A three-state model of the occupation of 2a₂″ in nitrate, bounded by hand

Nitrate, NO₃⁻, is trigonal planar, in the yz plane with one bond along z. It has N–O = 1.25 Å. Take the Coulomb Hamiltonian Ĥ of 24 electrons (8 more are frozen) in 14 orbitals: 3a₁′² 2e′⁴ 4a₁′² 1a₂″² 3e′⁴ 4e′⁴ 1e″⁴ 1a₂′² of Hartree–Fock (RHF) in aug-cc-pVDZ, and the lowest 2 of the 4 virtual combinations closest to the STO-3G space. A is the occupation of 2a₂″, the number of electrons in that orbital.

Keep only the RHF determinant Φ and the normalized parts 1e″² → 2a₂″² of ĤΦ and 1a₂″² → 2a₂″² of ĤΦ. In that order, rounding defines a finite model. With rows separated by semicolons, the energy above Φ's, in 0.01 Eh, is
H = [0, 13, 11; 13, 93, 14; 11, 14, 110],
and A = 0.1B, with
B = [0, 0, 0; 0, 20, 0; 0, 0, 20].
Enclose ⟨B⟩ in the lowest eigenvector ψ of H, whose eigenvalue is E₀. Bounds are rounded outwards.

The bounds on s² and 2sΔ, and the second proof's energy U, are rounded up before they are used. Widths and the percentage come from the printed numbers.

Without its first row and column, H has Gershgorin discs that start at 93 − 14 = 79 and 110 − 14 = 96. By interlacing, its second eigenvalue is at least β = 79. The discs of B give 0 ≤ B ≤ 20. A trial vector with mean energy U and variance σ² is within an angle of ψ whose sine s obeys s² ≤ σ²/(σ² + (β − U)²). If B has mean b and variance Δ² in it, splitting ψ along and across it gives b − 2sΔ − s²(b − 0) ≤ ⟨B⟩ ≤ b + 2sΔ + s²(20 − b).

Φ itself has U = b = 0, σ² = 13² + 11² = 290 and Δ² = 0. So s² ≤ 290/(290 + 79²) ≈ 0.0445, 2sΔ ≤ 0, and ⟨B⟩ lies in [0.00, 0.89].

First-order perturbation theory gives (1, −13/93, −11/110), and 20 times that rounds to v = (20, −3, −2). Then v·v = 413, Hv = (−61, −47, −42) and Bv = (0, −60, −40), so U = −995/413 ≈ −2.4092, σ² = 7694/413 − U² ≈ 12.825, b = 260/413 ≈ 0.630 and Δ² = 5200/413 − b² ≈ 12.19. So s² ≤ 12.825/(12.825 + 81.409²) ≈ 0.00194, 2sΔ ≤ 0.308, and ⟨B⟩ lies in [0.32, 0.98].

Correcting each entry but the first by its residual over H_ii − U gives (20, −3 + 54.2/95.4, −2 + 46.8/112.4), and 5 times that rounds to v = (100, −12, −8). Then v·v = 10208, Hv = (−244, 72, 52) and Bv = (0, −240, −160), so U = −25680/10208 ≈ −2.515674, σ² = 67424/10208 − U² ≈ 0.27640, b = 4160/10208 ≈ 0.408 and Δ² = 83200/10208 − b² ≈ 7.984. So s² ≤ 0.27640/(0.27640 + 81.516²) ≈ 4.16×10⁻⁵, 2sΔ ≤ 0.0365, and ⟨B⟩ lies in [0.371, 0.445].

Correcting each entry but the first by its residual over H_ii − U gives (100, −12 − 41.8/95.5, −8 − 31.9/112.5), and 5 times that rounds to v = (500, −62, −41). Then v·v = 255525, Hv = (−1257, 160, 122) and Bv = (0, −1240, −820), so U = −643422/255525 ≈ −2.51803933, σ² = 1620533/255525 − U² ≈ 0.0014523, b = 110500/255525 ≈ 0.432 and Δ² = 2210000/255525 − b² ≈ 8.462. So s² ≤ 0.0014523/(0.0014523 + 81.518²) ≈ 2.19×10⁻⁷, 2sΔ ≤ 0.00273, and ⟨B⟩ lies in [0.4297, 0.4352].

A second proof needs no gap. If H + λB − L is positive, its mean in ψ gives λ⟨B⟩ ≥ L − E₀ ≥ L − U, with U = −2.51803 from the last v. Each L is just under the lowest eigenvalue of H + λB, found numerically, at the best of 12 round λ of each sign. For λ = 0.02 and L = −2.50942 that matrix is [2.50942, 13, 11; 13, 95.90942, 14; 11, 14, 112.90942]. Eliminating from the last row up, exactly but shown rounded, leaves [1.437765, 11.636075; 11.636075, 94.173515], and finally 1.437765 − 11.636075²/94.173515 ≈ 1×10⁻⁵. All pivots are positive, so ⟨B⟩ ≥ (−2.50942 + 2.51803)/0.02 = 0.4305.

For λ = −0.02 and L = −2.52676 that matrix is [2.52676, 13, 11; 13, 95.12676, 14; 11, 14, 112.12676]. Eliminating from the last row up, exactly but shown rounded, leaves [1.447624, 11.626554; 11.626554, 93.378738], and finally 1.447624 − 11.626554²/93.378738 ≈ 6×10⁻⁶. All pivots are positive, so ⟨B⟩ ≤ (−2.52676 + 2.51803)/(−0.02) = 0.4365.

The two intervals are about equally wide. Together they put ⟨B⟩ in [0.4305, 0.4352], and this model's ⟨A⟩ in [0.04305, 0.04352]. Diagonalization (uncertified) gives E₀ = −2.51805, a second eigenvalue of 85.5 against β = 79, and ⟨B⟩ = 0.434, of whose size the width is 1.1%. With all ¹A₁ states of these orbitals, ⟨A⟩ would be 0.07; the bounds cover neither the truncation nor the rounding.